Two-electron density-matrix bounds for triplet BrCB, (8e, 7o)

The model geometry, chosen for the triplet, is linear, with these bond lengths in Å: B–C 1.36; C–Br 1.77. H is the Coulomb Hamiltonian of 8 electrons in the 7 natural orbitals of a ³B₁ CASSCF/cc-pVDZ solution, with 19 inner orbitals (12 a₁, 1 a₂, 3 b₁, 3 b₂) kept full. This finite model is defined by its integrals in double precision, and its lower bounds say nothing about the continuum.

Orbitals (C2v labels; main atomic weights):
1 (b₂), 2 (b₁): Br 4pπ
3 (b₂): π(B–C); C 2p 59%, B 2p 38%
4 (a₁): σ on B; B 2s 51%, B 2p 48%
5 (b₁): π(B–C); C 2p 52%, B 2p 39%
6 (b₂): π*(B–C); B 2p 60%, C 2p 37%
7 (b₁): π*(B–C); B 2p 59%, C 2p 37%

The determinant Φ with occupations |2221100⟩ and unpaired spins up lies at −2634.7532 hartree. E is H's lowest triplet eigenvalue, in millihartree (mEh) from there, and −E will be called the correlation energy. How closely does each positivity condition bound E, and what does it forbid?

Energy bounds are rounded outwards (lower ones down, upper ones up). The gaps and percentages that follow come from the printed numbers, and are rounded down where marked ≥.

⟨H⟩ is linear in the one- and two-electron density matrices (the moments), so its minimum under conditions that every state obeys is a lower bound, here certified in interval arithmetic. The minimizing moments are called the optimum. With annihilators a, occupations n = a†a and their total N, ⟨B†B⟩ ≥ 0 for any linear combination B of monomials aa (D), a†a† (Q) or a†a (G). For aaa (T1) or a†aa (T2), the three-electron terms cancel in ⟨B†B + BB†⟩ ≥ 0. With S_z = S = 1, the sum rules are ⟨X(N↑ − 5)⟩ = ⟨X(N↓ − 3)⟩ = ⟨XS₊⟩ = 0 for X = 1 or a†a. They fix 10 ↑↑, 15 ↑↓ and 3 ↓↓ electron pairs, and 1, 8 and 6 hole pairs. The 585 distinct moments fill blocks of these sizes.
operators | A₁ | A₂ | B₁ | B₂
D, Q, ΔS_z = 0 | 19 | 18 | 6 | 6
D, Q, ΔS_z = ±1 | 6 | 9 | 3 | 3
G, ΔS_z = 0 | 38 | 36 | 12 | 12
G, ΔS_z = ±1 | 19 | 18 | 6 | 6
T1, ΔS_z = ±1/2 | 24 | 27 | 48 | 48
T1, ΔS_z = ±3/2 | 6 | 9 | 10 | 10
T2, ΔS_z = ±1/2 | 79 | 81 | 165 | 165
T2, ΔS_z = ±3/2 | 24 | 27 | 48 | 48

H couples Φ by V = 121 mEh to a function with occupations |2201120⟩ that lies Δ = 669 above it, so those two alone reach about Δ/2 − √(V² + Δ²/4) = −21. Full CI (147 ³B₁ functions) gives a state Ψ with the leading weights |2221100⟩ 0.944, |2201120⟩ 0.022, |2211011⟩ 0.018, |2211110⟩ 0.013, |2111111⟩ 0.00093, |2121002⟩ 0.00057 and occupations 1.999, 1.996, 1.923, 1.000, 0.983, 0.076, 0.022. Another triplet lies only about 1.9 mEh higher, so an optimum may resemble a mixture of states more than Ψ. Ψ proves E ≤ −43.0576 and is numerically exact, so a lower bound's gap to that is its own slack. Among cheaper upper bounds, CISD (62 functions) gives −42.51, CISDT (123 functions) gives −42.898 and CISDTQ (146 functions) gives −43.0576, with excitations counted by orbital occupations.

In the ladder, Pauli caps each spin orbital at one electron. An eigenvalue is the least value of a condition's mean square over B with coefficients of norm 1, and the last column has those below −10⁻⁵ of the next two conditions, at each optimum.
conditions | E ≥ | gap | gap over −E | seconds | eigenvalues
D | −2569 | 2525.9424 | 5866% | 0.3 | Q −3.0, G −13
D+Pauli | −2129 | 2085.9424 | 4845% | 0.4 | Q −1.0, G −4.6
DQ | −178.4 | 135.3424 | 314% | 0.4 | G −0.62, T1 −0.27
DG | −50.85 | 7.7924 | 18% | 0.6 | Q −0.015, T1 −0.014
DQG | −46.10 | 3.0424 | 7.1% | 0.9 | T1 −0.0057, T2 −0.0097
DQG+T1 | −44.225 | 1.1674 | 2.7% | 1.6 | T2 −0.0018
DQG+T2 | −43.2385 | 0.1809 | 0.42% | 7.4 | T1 −0.00067
DQG+T1+T2 | −43.1880 | 0.1304 | 0.30% | 8.4 | –

D alone lets orbital 4 [σ on B] hold 4.00 electrons, and Pauli closes 17% of the D gap.

The D+Pauli optimum violates Q, for example on orbital 4 [σ on B]. For B = a†₄↑a†₄↓, B†B = (1−n₄↑)(1−n₄↓) = 1 − n₄↑ − n₄↓ + n₄↑n₄↓ has the rounded mean 0.000 in Ψ, but −1.000 in that optimum. In all, Q closes 94% of the D+Pauli gap. Imposing this inequality alone gives E ≥ −2090, or 2.0% of the gain from Q.

The DQ optimum violates G, for example on orbitals 3 [π(B–C)], 4 [σ on B] and 6 [π*(B–C)]. Take B₁ = a†₆↑a₄↓ and B₂ = a†₃↑a₄↓.
rounded mean of | Ψ | DQ
B₁†B₁ = n₄↓(1−n₆↑) = n₄↓ − n₄↓n₆↑ | 0.000 | 0.065
B₂†B₂ = (1−n₃↑)n₄↓ = n₄↓ − n₃↑n₄↓ | 0.000 | −0.005
B₁†B₂ = −n₄↓a†₃↑a₆↑ | 0.000 | 0.130
The last column's −0.005 for B₂ is already impossible, and the cross term makes it worse. For B = B₁ − B₂, ⟨B†B⟩ = 0.065 − 0.005 − 2×0.130 = −0.200, against 0.000 in Ψ. In all, G closes 98% of the DQ gap. Imposing this 2×2 block alone gives E ≥ −177.7, or 0.5% of the gain from G. All of G on these 3 orbitals gives E ≥ −170.1, or 6.3% of that gain.

The DG optimum violates Q, for example on orbitals 1, 2 [Br 4pπ] and 3, 5 [π(B–C)]. Take B₁ = a†₃↓a†₅↓ and B₂ = a†₁↓a†₂↓.
rounded mean of | Ψ | DG
B₁†B₁ = (1−n₃↓)(1−n₅↓) = 1 − n₃↓ − n₅↓ + n₃↓n₅↓ | 0.044 | 0.048
B₂†B₂ = (1−n₁↓)(1−n₂↓) = 1 − n₁↓ − n₂↓ + n₁↓n₂↓ | 0.000 | 0.002
B₁†B₂ = a₅↓a₃↓a†₁↓a†₂↓ = a†₁↓a†₂↓a₅↓a₃↓ | 0.000 | 0.027
In the last column the cross term's size exceeds the Cauchy–Schwarz limit √(0.048×0.002) = 0.010. For B = B₁ − 2B₂, ⟨B†B⟩ = 0.048 + 4×0.002 − 4×0.027 = −0.052, against 0.044 in Ψ. In all, Q closes 61% of the DG gap. Imposing this 2×2 block alone gives E ≥ −50.71, or 2.9% of the gain from Q. All of Q on these 4 orbitals gives E ≥ −49.31, or 32% of that gain.

The DQG optimum violates T1, for example on orbitals 3, 5 [π(B–C)] and 6, 7 [π*(B–C)]. Take B₁ = a₇↑a₆↓a₆↑ and B₂ = a₆↓a₅↑a₃↑ (braces are anticommutators).
rounded mean of | Ψ | DQG
{B₁†, B₁} = n₆↑n₆↓n₇↑ + (1−n₆↑)(1−n₆↓)(1−n₇↑) = 1 − n₆↑ − n₆↓ − n₇↑ + n₆↑n₆↓ + n₆↑n₇↑ + n₆↓n₇↑ | 0.9440 | 0.9447
{B₂†, B₂} = n₃↑n₅↑n₆↓ + (1−n₃↑)(1−n₅↑)(1−n₆↓) | 0.0091 | 0.0051
{B₁†, B₂} = −[n₆↓ + (1−n₆↓)]a†₆↑a†₇↑a₅↑a₃↑ = −a†₆↑a†₇↑a₅↑a₃↑ | −0.0820 | −0.0802
In the last column the cross term's size exceeds the Cauchy–Schwarz limit √(0.9447×0.0051) = 0.0694. For B = B₁ + 9B₂, ⟨B†B + BB†⟩ = 0.9447 + 81×0.0051 − 18×0.0802 = −0.0858, against 0.2051 in Ψ. In all, T1 closes 62% of the DQG gap. Imposing this 2×2 block alone gives E ≥ −46.08, or 1.1% of the gain from T1. All of T1 on these 4 orbitals gives E ≥ −45.21, or 47% of that gain.

The DQG optimum violates T2, for example on orbitals 3, 5 [π(B–C)] and 6, 7 [π*(B–C)]. Take B₁ = a†₅↑a₆↓a₆↑ and B₂ = a†₇↑a₆↓a₃↑.
rounded mean of | Ψ | DQG
{B₁†, B₁} = (1−n₅↑)n₆↑n₆↓ + n₅↑(1−n₆↑)(1−n₆↓) = n₅↑ − n₅↑n₆↑ − n₅↑n₆↓ + n₆↑n₆↓ | 0.9452 | 0.9476
{B₂†, B₂} = n₃↑n₆↓(1−n₇↑) + (1−n₃↑)(1−n₆↓)n₇↑ | 0.0095 | 0.0046
{B₁†, B₂} = −[n₆↓ + (1−n₆↓)]a†₆↑a†₇↑a₅↑a₃↑ = −a†₆↑a†₇↑a₅↑a₃↑ | −0.0820 | −0.0802
In the last column the cross term's size exceeds the Cauchy–Schwarz limit √(0.9476×0.0046) = 0.0660. For B = B₁ + 9B₂, ⟨B†B + BB†⟩ = 0.9476 + 81×0.0046 − 18×0.0802 = −0.1234, against 0.2387 in Ψ. In all, T2 closes 94% of the DQG gap. Imposing this 2×2 block alone gives E ≥ −46.07, or 1.0% of the gain from T2. All of T2 on these 4 orbitals gives E ≥ −44.754, or 47% of that gain.

The DQG+T1 optimum violates T2, for example on orbitals 4 [σ on B] and 7 [π*(B–C)]. For B = a†₇↑a₄↓a₄↑, {B†, B} = n₄↑n₄↓(1−n₇↑) + (1−n₄↑)(1−n₄↓)n₇↑ = n₇↑ + n₄↑n₄↓ − n₄↑n₇↑ − n₄↓n₇↑ has the rounded mean 0.00000 in Ψ, but −0.00010 in that optimum. In all, T2 closes 89% of the DQG+T1 gap. Imposing this inequality alone gives E ≥ −44.223, or 0.2% of the gain from T2. All of T2 on these 2 orbitals gives E ≥ −44.223, or 0.2% of that gain.

The optima's moments, here and above, are uncertified. In this selection, n with no arrow counts both spins, and S is an orbital's spin.
rounded mean of | Ψ | DQG+T1+T2 | DQG+T1 | DQG | DQ
n₁ | 1.999 | 1.998 | 1.995 | 1.986 | 1.831
n₂ | 1.996 | 1.996 | 1.996 | 1.994 | 1.804
n₃ | 1.923 | 1.885 | 1.821 | 1.584 | 1.408
n₄ | 1.000 | 1.000 | 1.000 | 1.000 | 1.000
n₅ | 0.983 | 1.021 | 1.083 | 1.326 | 1.347
n₆ | 0.076 | 0.075 | 0.074 | 0.063 | 0.337
n₇ | 0.022 | 0.026 | 0.031 | 0.047 | 0.273
a†₆↑a†₆↓a₃↓a₃↑ | −0.143 | −0.137 | −0.132 | −0.104 | −0.205
a†₇↑a†₇↓a₃↓a₃↑ | −0.018 | −0.017 | −0.017 | −0.014 | −0.001
a†₇↑a†₇↓a₂↓a₂↑ | −0.014 | −0.014 | −0.015 | −0.017 | −0.033
S₄·S₅ | 0.238 | 0.228 | 0.211 | 0.147 | 0.008
S₃·S₆ | −0.010 | −0.009 | −0.009 | −0.004 | 0.032

So −43.1880 ≤ E ≤ −43.0576. CISD provably holds at least 42.51/46.10 ≥ 92.2% of the correlation energy by DQG, and 42.51/43.1880 ≥ 98.4% by DQG+T1+T2.